Bounds from closed walks for the mass-imbalanced Hubbard model on the stacked Lieb lattice at n = 1

Spin-½ electrons move on an infinite three-dimensional lattice with sites A, B and C in each cell. Each cell's bonds, with the far end's cell offset in brackets, are of three types:
  α: A–B, A–C, B–A(1,0,0), C–A(0,1,0)
  β (between layers): A–A(0,0,1)
  γ (between layers): B–B(0,0,1), C–C(0,0,1)
Coordination numbers are 6 for A, and 4 for B and C.

  H = Σ_bonds [−t↑ T↑_ij − t↓ T↓_ij] + Σ_sites U d_i,

with T↑_ij = c†_i↑ c_j↑ + h.c., T↓_ij = c†_i↓ c_j↓ + h.c., n_i = n_i↑ + n_i↓ and d_i = n_i↑ n_i↓. Here t↑ = 1, t↓ = 0.6 and U = 4. There is n = 1 electron per site, with any magnetization, and e is the ground-state energy per site. What do closed walks prove about e and ⟨d⟩?

Bounds are rounded outwards (lower ones down, upper ones up). Gaps come from the printed bounds, as does the percentage after “at least”, which is rounded down.

The Langer–Mattis bound. The lattice is bipartite, so averaging over particle–hole conjugation makes every ⟨n_iσ⟩ = ½. Then b_iσ = (2n_i,−σ − 1)c_iσ has {b, b†} = 1 and ⟨{c, b†}⟩ = 0, so c and b obey Pauli's principle as two orbitals would. Since d = (c†b + b†c)/4 + n_σ/2, H is quadratic in them apart from U/4 per site, and a level ε of the spin-up hopping matrix gives the block [[ε, 0.625], [0.625, 0]] for spin up and 0.6 times that for spin down, with U shared in the ratio of the hoppings. Filling the negative levels gives
  e ≥ 1 − avg √(0.64ε² + 1),
where avg is the mean over that matrix's spectrum. The Fermi sea of the mean hopping in a staggered magnetic field ±Δ has ⟨d_i⟩ = ¼ − m_i², m_i being its staggered shift of ⟨n_i↑⟩. With |U|m² ≥ 2Δm − Δ²/|U|,
  e ≤ 1 + Δ²/4 − avg √(0.64ε² + Δ²).

At wave vector k the levels solve ε³ + (6 cos k₃)ε² + (2 − 2 cos k₁ − 2 cos k₂ + 6 cos 2k₃)ε − 2 cos k₃ − 2 cos(k₁ + k₃) − 2 cos(k₁ − k₃) − 2 cos(k₂ + k₃) − 2 cos(k₂ − k₃) + 2 cos 3k₃ = 0. Let w count the walks of j steps to each site. Then Σw², averaged over the start, is M_2j = avg ε^2j.
  From A, by j:
    1: 1 on B(−1,0,0), C(0,−1,0), A(0,0,−1), B, C, A(0,0,1). Σw² = 6.
    2: 6 on A; 2 on B(−1,0,−1), B(−1,0,1), C(0,−1,−1), C(0,−1,1), B(0,0,−1), C(0,0,−1), B(0,0,1), C(0,0,1); 1 on A(−1,0,0), A(0,−1,0), A(0,0,−2), A(0,0,2), A(0,1,0), A(1,0,0). Σw² = 74.
    3: 15 on A(0,0,−1), A(0,0,1); 11 on 4 sites; 3 on 16 sites; 1 on 14 sites. Σw² = 1092.
    4: 74 on A; 32 on 8 sites; 28 on A(0,0,−2), A(0,0,2); 20 on 4 sites; 6 on 8 sites; 4 on 32 sites; 2 on 4 sites; 1 on 6 sites. Σw² = 17658.
    5: 230 on A(0,0,−1), A(0,0,1); 158 on 4 sites; 70 on 16 sites; 45 on A(0,0,−3), A(0,0,3); 30 on 8 sites; 29 on 4 sites; 10 on 40 sites; 5 on 16 sites; 2 on 8 sites; 1 on 14 sites. Σw² = 303116.
  From B (and likewise C), by j:
    1: 1 on B(0,0,−1), A, B(0,0,1), A(1,0,0). Σw² = 4.
    2: 4 on B; 2 on A(0,0,−1), A(0,0,1), A(1,0,−1), A(1,0,1); 1 on B(−1,0,0), C(0,−1,0), B(0,0,−2), C, B(0,0,2), C(1,−1,0), B(1,0,0), C(1,0,0). Σw² = 40.
    3: 11 on A, A(1,0,0); 9 on B(0,0,−1), B(0,0,1); 3 on 16 sites; 1 on 8 sites. Σw² = 556.
    4: 40 on B; 32 on 4 sites; 18 on 6 sites; 16 on B(0,0,−2), B(0,0,2); 6 on 12 sites; 4 on 16 sites; 2 on B(0,−1,0), B(0,1,0); 1 on 16 sites. Σw² = 8864.
    5: 158 on A, A(1,0,0); 120 on B(0,0,−1), B(0,0,1); 70 on 4 sites; 60 on 12 sites; 30 on 4 sites; 29 on A(−1,0,0), A(2,0,0); 25 on B(0,0,−3), B(0,0,3); 10 on 28 sites; 5 on 32 sites; 2 on 4 sites; 1 on 8 sites. Σw² = 151684.
Carried on to j = 6, this gives M_2 = (6 + 2 × 4)/3 = 14/3, M_4 = (74 + 2 × 40)/3 = 154/3, M_6 = (1092 + 2 × 556)/3 = 2204/3, M_8 = (17658 + 2 × 8864)/3 = 35386/3, M_10 = 606484/3 and M_12 ≈ 3623300. Numbers marked ≈ are rounded from exact fractions, which the later steps use.

In x = ε², the square root has negative even derivatives and positive odd ones. So Gauss's quadrature overestimates its mean, and Radau's, with an extra node at x = 0, underestimates it.
  One Gauss node, at M_2: e ≥ 1 − √(0.64 × 14/3 + 1) ≥ −0.9967.
  One Radau node, at M_4/M_2 = 11 with weight M_2²/M_4 = 14/33, and Δ = 1.6: 1 + 0.64 − (19/33) × 1.6 − (14/33)√(0.64 × 11 + 2.56) gives e ≤ −0.5956.
More nodes are zeros of the orthogonal polynomials P_(j+1) = εP_j − a_j P_(j−1), with a_j = 14/3, 19/3, 765/133, 57601/11305, ≈6.1925, ≈6.3424. An equation with ≈ has rounded coefficients, and the nodes solve the exact one. Each sum is of weight × square root, and its bound is certified from unrounded values.
  Gauss, to M_6: 133x² − 2228x + 3570 = 0 at 1.79458 and 14.95730; 0.78180 × 1.46579 + 0.21820 × 3.25156 ≈ 1.85545, so e ≥ −0.8555.
  Radau, to M_8, Δ = 1.5: 595x² − 12999x + 49319 = 0 at 4.88744 and 16.95962; 0.38931 × 1.50000 + 0.47137 × 2.31904 + 0.13932 × 3.61997 ≈ 2.18143, so e ≤ −0.6189.
  Gauss, to M_10: x³ − 28.04x² + 186.63x − 166.22 ≈ 0 at 1.05015, 8.61364 and 18.37578; 0.63846 × 1.29310 + 0.27119 × 2.55201 + 0.09035 × 3.57218 ≈ 1.84042, so e ≥ −0.8405.
  Radau, to M_12, Δ = 1.49: x³ − 34.382x² + 325.19x − 691.93 ≈ 0 at 2.99185, 11.81415 and 19.57595; 0.29579 × 1.49000 + 0.46279 × 2.03344 + 0.18603 × 3.12748 + 0.05539 × 3.84040 ≈ 2.17631, so e ≤ −0.6212.
Walks of 16 steps give −0.8369 ≤ e ≤ −0.6215, and of 24 steps give −0.8360 ≤ e ≤ −0.6216, and of 32 steps give −0.8359 ≤ e ≤ −0.6216, in 0.1 s. By Radau's rule the lower formula is at most −0.8358.

Anderson's bound instead spreads one cell of H − μN over equivalent terms of an operator h on the sites A000 B000 A001 B001 B002 A101, numbered from 1, and takes its lowest level over all particle numbers. Sites are named by position, so B100 is site B of cell (1,0,0). The best weights, at μ = 2, round to
  h = −0.41 T↓_12 − 1.28 T↓_34 − 0.71 T↓_46 − 0.6 T↓_13 − 0.79 T↓_24 − 0.41 T↓_45 − 0.74 T↑_12 − 2.09 T↑_34 − 1.17 T↑_46 − T↑_13 − 1.33 T↑_24 − 0.67 T↑_45 + 1.83 d_1 + 1.85 d_3 + 0.32 d_6 + 0.02 d_2 + 8.01 d_4 − 0.03 d_5 − 0.92 n_1 − 0.92 n_3 − 0.16 n_6 − 0.01 n_2 − 4.01 n_4 + 0.02 n_5.
With 0, 1, 2, … electrons the lowest levels are about 0.00, −5.66, −7.94, −8.99, −9.36, −9.454, −9.452, −9.447, −9.35, −8.98, −7.93, −5.65, 0.00. The proved minimum gives e ≥ [−9.4545 + 2 × 3]/3 = −1.1515. A separate certificate, not shown, has less rounded coefficients, and its own minimum over all particle numbers gives −1.1505.
Below, U varies, and the best bounds' gap is relative to |upper bound|.
U | Langer–Mattis | cluster | upper bound | gap
1 | −1.2147 | −1.6761 | −1.1605 | 4.7%
2 | −1.0583 | −1.4761 | −0.9346 | 13%
4 | −0.8359 | −1.1505 | −0.6216 | 34%
8 | −0.5749 | −0.7342 | −0.3525 | 63%
16 | −0.3408 | −0.3922 | −0.1837 | 86%
The cluster is better in no row. At large U the two formulas tend to −(448/75)/|U| and −(224/75)/|U|.

At U = 4, a Hartree–Fock state in a doubled cell (local spins up to 0.39, hardly any net spin, densities that differ by up to 0.10 on equivalent sites) improves the upper bound to −0.6298, so at least 3% of the gap between the two 32-step bounds lies on the upper side. Thus −0.8359 ≤ e ≤ −0.6298. The lower bound comes from walks of 32 steps, by a separate certificate that is not shown. Since e is concave in U with slope ⟨d⟩, the chord to U = 16 gives ⟨d⟩ ≥ (−0.3408 + 0.6298)/12 ≥ 0.024, and that to U = 1 gives ⟨d⟩ ≤ (−0.6298 + 1.2147)/3 ≤ 0.195. Uncertified, the lower formula's slope is 0.090, and the best trial state has 0.109.